Binary alloy on the simple cubic lattice, with V₁, V₂ and W

The infinite simple cubic lattice consists of the integer points (x, y, z), with metric R² = x² + y² + z². Each site has an occupation n = 0 or 1, and H = Σ V nᵢnⱼ + Σ W nᵢnⱼnₖ, counting each pair once, with couplings labelled by symmetry class. A solute atom has n = 1, and a host atom n = 0. W acts on every image of the straight row (0,0,0), (1,0,0), (2,0,0) (3 per site).

class | R² | example | pairs per site
1 | 1 | (0,0,0) to (1,0,0) | 3
2 | 2 | (0,0,0) to (1,1,0) | 6

Bound the least energy per site E₀ at each concentration θ from 0 to 1/2, for (V₁, V₂, W) = (8, 3, 2) and (3, 1, 1).

With spatial averages θ = ⟨n⟩, P = ⟨nᵢnⱼ⟩ and T = ⟨nᵢnⱼnₖ⟩, the energy per site is E = 3V₁P₁ + 6V₂P₂ + 3WT. An inequality that holds in every state of a small cluster can be averaged over all the cluster's symmetry images. That makes it a linear constraint on these moments in any configuration, periodic or not. Below, a, b, c, … are the values on a cluster's sites, in order, and brackets give the classes of their pairs. Coexisting domains of two structures attain the chord between their points (θ, E). Kanamori's method proves a chord to be E₀ by writing E minus the chord as a sum of nonnegative terms.

For (8, 3, 2), E = 24P₁ + 18P₂ + 6T. A search of periodic cells suggests these structures, with moments (θ, P₁, P₂, T):
I: the pure host; (0, 0, 0, 0); E = 0
II: solute atoms only at (0,0,0), with periods (1,1,1), (1,−1,1), (−1,1,1) (4-site cell, space group Im-3m); (1/4, 0, 0, 0); E = 0
III: solute atoms only where 2x + 3y − z ≡ 0, 2 mod 6 (6-site cell, space group C2/m); (1/3, 1/18, 1/18, 0); E = 7/3
IV: solute atoms only where y + z ≡ 0 mod 2 (2-site cell, space group P4/mmm); (1/2, 1/6, 1/6, 1/6); E = 8

Chord I–II is exact, as E = 24P₁ + 18P₂ + 6T ≥ 0.
On the regular tetrahedron a (0,0,0), b (1,1,0), c (1,0,1), d (0,1,1) [all pairs in class 2], the integer N = a+b+c+d has ⟨N⟩ = 4θ and ⟨N²⟩ = 4θ + 12P₂, so (N−1)(N−2) ≥ 0 gives L₁ = 1 − 4θ + 6P₂ ≥ 0.
On the square a (0,0,0), b (1,0,0), c (0,1,0), d (1,1,0) [ab, ac, bd, cd in class 1; ad, bc in 2], N = a+b+c+d has ⟨N⟩ = 4θ and ⟨N²⟩ = 4θ + 8P₁ + 4P₂, so (N−1)(N−2) ≥ 0 gives L₂ = 1 − 4θ + 4P₁ + 2P₂ ≥ 0.
Chord II–III is exact, as E − (28θ − 7) = L₁ + 6L₂ + 6T ≥ 0.
On a (0,0,−1), b (1,0,−1), c (0,1,−1), d (−1,−1,0), e (0,−1,0), f (1,−1,0), g (−1,0,0), k (0,0,0), l (1,0,0), m (2,0,0), o (−1,1,0), p (0,1,0), r (1,1,0), s (0,2,0), t (0,0,1), u (1,0,1), v (0,1,1), add these lines, whose means follow the arrows:
  −d − 2(a + e + g + m + s + t) − 3(b + c + f + o + u + v) − 5r − 7(k + l + p) → −57θ
  2(bl + cp + fl + kl + kp + lr + lu + op + pr + pv) + ab + ac + de + dg + ef + ek + gk + go + lm + ps + tu + tv → 32P₁
  2kr + al + ap + bf + bk + bm + br + ck + co + cr + cs + dk + eg + el + fk + fm + fu + gp + ko + ku + kv + lp + lt + mr + mu + os + ov + pt + rs + ru + rv + sv → 33P₂
  2akt + blu + cpv + ekp + flr + gkl + klm + kps + opr → 10T
Over 2¹⁷ states the least sum is −16, so L₃ = 16 − 57θ + 32P₁ + 33P₂ + 10T ≥ 0.
On a (0,0,0), b (1,0,0), c (2,0,0), d (0,1,0), e (1,1,0), f (2,1,0), g (0,2,0), k (1,2,0), l (2,2,0), m (0,0,1), o (1,0,1), p (2,0,1), r (0,1,1), s (1,1,1), t (2,1,1), u (0,2,1), v (1,2,1), w (2,2,1), add:
  −(a + c + g + l + m + p + u + w) − 3(b + d + f + k + o + r + t + v) − 7(e + s) → −46θ
  2(be + de + ef + ek + es + os + rs + st + sv) + ab + ad + bc + bo + cf + dg + dr + fl + ft + gk + kl + kv + mo + mr + op + pt + ru + tw + uv + vw → 38P₁
  ae + bd + bf + bs + ce + dk + ds + eg + el + eo + er + et + ev + fk + fs + ks + ms + or + ot + ps + rv + su + sw + tv → 24P₂
  bek + def + osv + rst → 4T
Over 2¹⁸ states the least sum is −12, so L₄ = 6 − 23θ + 19P₁ + 12P₂ + 2T ≥ 0.
On a cluster of 19 sites, optimized weights (not listed), checked on all 2¹⁹ states, give L₅ = 20 − 69θ + 39P₁ + 36P₂ + 12T ≥ 0.
Chord III–IV is not proved: E − (34θ − 232/25) = (2/25)L₃ + (4/5)L₄ + (4/25)L₅ + (42/25)T ≥ 0 falls 7/25 short, at moments (11/25, 1/9, 113/675, 0) for which no structure was found.

The formation energies E − 48θ are −12 (II), −41/3 (III) and −16 (IV). A linear program at fixed θ also bounds E₀, starting from the range that the one-site moment leaves each term alone (Fréchet's inequalities). The table gives its bound at the θ of II, III and IV as larger clusters are admitted, and the worst gap there, relative to the 13/4 by which IV beats a random arrangement with the same θ, which has E = 45/4.

θ | 1/4 | 1/3 | 1/2 | gap
each term alone (Fréchet) | 0 | 0 | 0 | 246%
plus L on ≤ 4 sites | 0 | 7/3 | 7 | 31%
plus L on ≤ 17 sites | 0 | 7/3 | 129/17 | 13%
plus L on ≤ 18 sites | 0 | 7/3 | 23/3 | 10%
plus L on ≤ 19 sites | 0 | 7/3 | 31/4 | 7.7%

For (3, 1, 1), E = 9P₁ + 6P₂ + 3T. The candidates are:
I: θ = 0, E = 0
II: θ = 1/4, E = 0
III: θ = 1/3, E = 5/6
V: solute atoms only where 2x + 2y + z ≡ 0, 1 mod 4 (4-site cell, space group I4/mmm); (1/2, 1/12, 1/3, 0); E = 11/4

Chord I–II is exact, as E = 9P₁ + 6P₂ + 3T ≥ 0.
Chord II–III is exact, as E − (10θ − 5/2) = (1/4)L₁ + (9/4)L₂ + 3T ≥ 0.
Chord III–V is not proved: E − ((23/2)θ − 55/18) = (5/12)L₄ + (1/36)L₅ + (11/6)T ≥ 0 falls 1/18 short.
The formation energies E − 18θ are −9/2 (II), −31/6 (III) and −25/4 (V). At θ = 1/2 the linear program's bound, with Fréchet's inequalities always kept, drops from 97/36 to 59/22 without L₄ and 145/54 without L₅. No other single L matters there.

The searches whose results were kept took 3 s.